Certified correlations of the spin-(3/2, ½) Heisenberg comb

Each cell n ∈ ℤ has spins aₙ and bₙ of lengths 3/2 and ½ (ħ = 1), and

H = Σₙ [aₙ·aₙ₊₁ − 0.75 aₙ·bₙ].

Bound the mean of O = aₙ·aₙ₊₁, averaged over n, in every ground state, and then other correlations.

Bounds, including those on probabilities, are rounded outwards (lower ones down, upper ones up). Widths and probabilities come from the printed bounds.

The spectrum of O runs from −3.75 to 2.25. A matrix-product state of bond dimension χ = 48 has energy at most U = −3.3027 per cell. A ground state of H is a trial state for H + tΣₙO, so if that operator's energy is at least L(t), then t⟨O⟩ ≥ L(t) − U.

For t = 2, that operator is the sum of the translates of

K = 1.55 a₁·a₂ + 1.45 a₂·a₃ − 0.75 a₁·b₁.

The cluster also holds b₂, which this operator leaves free but the sectors count. The lowest sectors of K begin at −8.425 for total spin ½, −9.478 for 3/2 and −9.478 for 5/2. So ⟨O⟩ ≥ (−9.478 + 3.3027)/2 ≥ −3.088.

For t = −1, take

K = −0.75 a₁·b₁.

The cluster also holds a₂, which this operator leaves free but the sectors count. The sectors of K begin at −0.5625 for total spin ½, −0.5625 for 3/2, −0.5625 for 5/2 and −0.5625 for 7/2. So ⟨O⟩ ≤ (−0.5625 + 3.3027)/(−1) ≤ −2.740.

Averaged over translations, any state's density matrix on the consecutive sites a₁, b₁, a₂, b₂, a₃, b₃, a₄, b₄ (written a₁…b₄) has equal marginals on its first and last six spins. Minimizing the energy over all such matrices, at round values of t picked with hindsight from the optimization below, gives:

t | L(t) | ⟨O⟩
−2 | −2.813 | ≤ −0.244
−1 | −0.563 | ≤ −2.739
−0.5 | −1.982 | ≤ −2.641
2 | −9.266 | ≥ −2.982
5 | −18.164 | ≥ −2.973
10 | −33.098 | ≥ −2.980

With t optimized for each side, and shown rounded, the interval closes as follows. Each row rests on separate certificates, which are not printed. At infinite t, H drops out, which leaves a bound on O alone, such as an end of its spectrum. Widths are fractions of the operator's spectral range.

best cluster tried of each length, by L(0) | L(0) | best t (lower, upper) | ⟨O⟩ | width | time
a₁b₁a₂ | −4.063 | ∞, −1.0 | −3.75 to −2.740 | 17% | 0.08 s
a₁…b₂ | −4.063 | ∞, −1.0 | −3.75 to −2.740 | 17% | 0.1 s
a₁…a₃ | −3.492 | 9.1, −1.0 | −2.985 to −2.740 | 4.1% | 0.2 s
a₁…b₃ | −3.420 | 4.08, −1.0 | −2.974 to −2.740 | 3.9% | 0.4 s
b₁…b₄ | −3.419 | 3.9, −1.0 | −2.972 to −2.740 | 3.9% | 0.5 s
a₁…b₄ | −3.419 | 3.9, −1.0 | −2.972 to −2.740 | 3.9% | 4 s

Without any U, a₁…b₄ allows −3.001 to 2.25; with U = −2.812 (χ = 1), −3.001 to −2.249; with U = −3.219 (χ = 2), −2.988 to −2.656; with U = −3.277 (χ = 4), −2.978 to −2.714.

The same method bounds other means. The last two columns, from the density matrix that gives L(0) and from the trial state, are uncertified.

operator | spectral range | proved on a₁…b₄ | width | at L(0) | trial state
aₙ·aₙ₊₁ | 6 | −2.972 to −2.740 | 3.9% | −2.889 | −2.773
aₙ·bₙ | 2 | 0.441 to 0.75 | 15% | 0.707 | 0.706
bₙ·aₙ₊₁ | 2 | −1.084 to −0.433 | 33% | −0.818 | −0.774
bₙ·bₙ₊₁ | 1 | −0.472 to −0.069 | 40% | −0.389 | −0.313
bₙ·aₙ₊₂ | 2 | 0.381 to 0.75 | 18% | 0.706 | 0.664
aₙ·aₙ₊₂ | 6 | 1.759 to 2.25 | 8.2% | 2.250 | 1.958
bₙ·bₙ₊₂ | 1 | −0.074 to 0.25 | 32% | 0.250 | 0.242
aₙ·bₙ₊₂ | 2 | 0.381 to 0.75 | 18% | 0.706 | 0.663
bₙ·aₙ₊₃ | 2 | −1.137 to −0.302 | 42% | −0.818 | −0.645

These averages over n have consequences. The spins aₙ and aₙ₊₁ are entangled for at least some n, as −2.74 < −2.25, the limit for separable states. The spins aₙ and bₙ add up to 1 with mean probability 0.0 to 15.5%. The sign of ⟨bₙ·bₙ₊₂⟩ stays open.